Certifying the spin gap of a C₁₁H₁₁ radical with one pentagon in the Hubbard model

The molecule is C₁₁H₁₁, with the SMILES [CH2]C(=C)C1=CC(C=C)=CC1=C. Its 11 carbons, numbered in that order, have one π orbital each, and the 11 bonds are 1–2–3, 4–5–6–7–8, 9–10–11, 2–4, 4–10 and 6–9. The Hamiltonian is H = −t Σ hᵢⱼ + U Σ nᵢ↑nᵢ↓, where hᵢⱼ = Σσ (c†ᵢσ cⱼσ + h.c.) hops along a bond. Here t = 1 and U = 1.5, so energies are in units of t.

For 11 π electrons in this finite lattice model, E(S) is the lowest energy with total spin S. Which spin lies lowest, and by how much?

Bounds are rounded outwards (lower ones down, upper ones up). Gaps and percentages come from the rounded numbers.

The Hückel levels are −2.3491, −1.6916, −1.3169, −0.7556, −0.4512, 0, 0.2241, 0.8763, 1.3542, 1.9693 and 2.1404, so 11 free electrons leave an open shell, with one in the orbital at 0. That level is spanned by |1⟩ − |3⟩. The odd ring on atoms 4, 5, 6, 9 and 10 puts the graph outside Lieb's theorem. The table has the first four of the six possible spins.

S | multiplets | free electrons | E(S) ≤ (Lanczos vector)
1/2 | 104,544 | −13.13 | −9.656
3/2 | 81,675 | −12.45 | −9.237
5/2 | 24,200 | −10.82 | −8.084
7/2 | 2,904 | −8.15 | −6.065

The trial states suggest Δ = E(3/2) − E(1/2) ≈ 0.419, but a positive lower bound on Δ needs a lower bound on E(3/2) above −9.656. We minimize ⟨H⟩ over moments for which ⟨A†B⟩ is a positive semidefinite matrix, and verify the dual solution in interval arithmetic. The sector enters as ⟨A†Z⟩ = 0 for Z = Σnᵢ − 11 and the total Sᶻ − S and S⁺, which annihilate a multiplet's top state. Moments are averaged over the symmetry (1↔3). Rung 0 draws A and B from 1, cᵢσ, nᵢ, nᵢ↑nᵢ↓, cᵢ↑cᵢ↓ and the spins Sᵢ, and each later rung adds a family, all together with adjoints, spin-rotated images and i ↔ j.

rung | added | moments | seconds | E(1/2) ≥ | E(3/2) ≥ | Δ ≥ | Δ ≤
0 | – | 625 and 625 | 0.9 | −13.006 | −12.393 | −2.737 | 3.769
1 | nᵢ↓cᵢ↑ on the 11 atoms | 899 and 899 | 1.7 | −10.055 | −9.530 | 0.126 | 0.818
2 | Sᶻᵢcⱼ↑ + S⁻ᵢcⱼ↓ on the 11 bonds | 1927 and 1927 | 9.8 | −9.804 | −9.370 | 0.286 | 0.567
3 | Sᶻᵢcₖ↑ + S⁻ᵢcₖ↓ on the 15 pairs i, k two bonds apart | 4405 and 4405 | 85 | −9.725 | −9.326 | 0.330 | 0.488

Rung 1 is the first to prove Δ > 0, and the last bracket is 38% as wide as the expected gap. For the other spins, rung 1 without the condition on S⁺ gives E(S) ≥ −8.314 for all S ≥ 5/2. So the ground state is a doublet, and these bounds put every other spin at least 0.330 higher. The differences of each rung's two lower bounds, 0.525, 0.434 and 0.399 from rung 1 on, are only estimates. At rung 2, a rotation-invariant mixture with only ⟨S²⟩ ≥ 15/4 has 972 moments and gives E(3/2) ≥ −9.837, a loss of 0.467. Keeping Sᶻ = 3/2 but dropping the condition on S⁺ gives −9.371, a loss of 0.001.

Some uncertified moments at rung 3, beside the symmetry-averaged trial states', are:

moment | S = 1/2, optimum | S = 1/2, trial | S = 3/2, optimum | S = 3/2, trial
⟨Sᶻ₁⟩ | 0.261 | 0.282 | 0.324 | 0.329
⟨Sᶻ₂⟩ | −0.044 | −0.050 | −0.047 | −0.056
⟨Sᶻ₄⟩ | 0.020 | 0.018 | 0.153 | 0.177
⟨Sᶻ₅⟩ | −0.016 | −0.024 | 0.053 | 0.029
⟨Sᶻ₆⟩ | 0.007 | 0.006 | 0.068 | 0.073
⟨Sᶻ₇⟩ | −0.001 | −0.002 | 0.002 | −0.013
⟨Sᶻ₈⟩ | 0.007 | 0.005 | 0.125 | 0.110
⟨Sᶻ₉⟩ | −0.003 | −0.016 | 0.238 | 0.259
⟨h₁₂⟩ | 1.222 | 1.238 | 1.161 | 1.169
⟨h₂₄⟩ | 0.795 | 0.754 | 0.907 | 0.902
⟨h₄₅⟩ | 1.416 | 1.466 | 1.030 | 0.995
⟨h₄,₁₀⟩ | 0.744 | 0.722 | 0.845 | 0.841
⟨h₅₆⟩ | 0.906 | 0.872 | 1.224 | 1.314
⟨h₆₇⟩ | 0.852 | 0.828 | 0.976 | 0.939
⟨h₆₉⟩ | 1.338 | 1.388 | 0.820 | 0.750
⟨h₇₈⟩ | 1.673 | 1.695 | 1.526 | 1.586
electrons per orbital at −0.7556 | 1.915 | 1.924 | 1.861 | 1.917
electrons per orbital at −0.4512 | 1.845 | 1.909 | 1.088 | 1.016
electrons per orbital at 0.0000 | 0.989 | 1.000 | 0.999 | 1.000
electrons per orbital at 0.2241 | 0.193 | 0.113 | 0.947 | 1.000
electrons per orbital at 0.8763 | 0.064 | 0.062 | 0.101 | 0.070

For other values of U the first rungs give these lower bounds on Δ.

U | E(1/2) ≤ | E(3/2) ≤ | difference | rung 1 | rung 2
1 | −10.699 | −10.212 | 0.487 | 0.330 | 0.413
2 | −8.724 | −8.360 | 0.364 | −0.067 | 0.173
4 | −5.986 | −5.757 | 0.229 | −0.596 | −0.115
8 | −3.425 | −3.299 | 0.126 | −0.733 | −0.202
16 | −1.783 | −1.718 | 0.065 | −0.500 | −0.126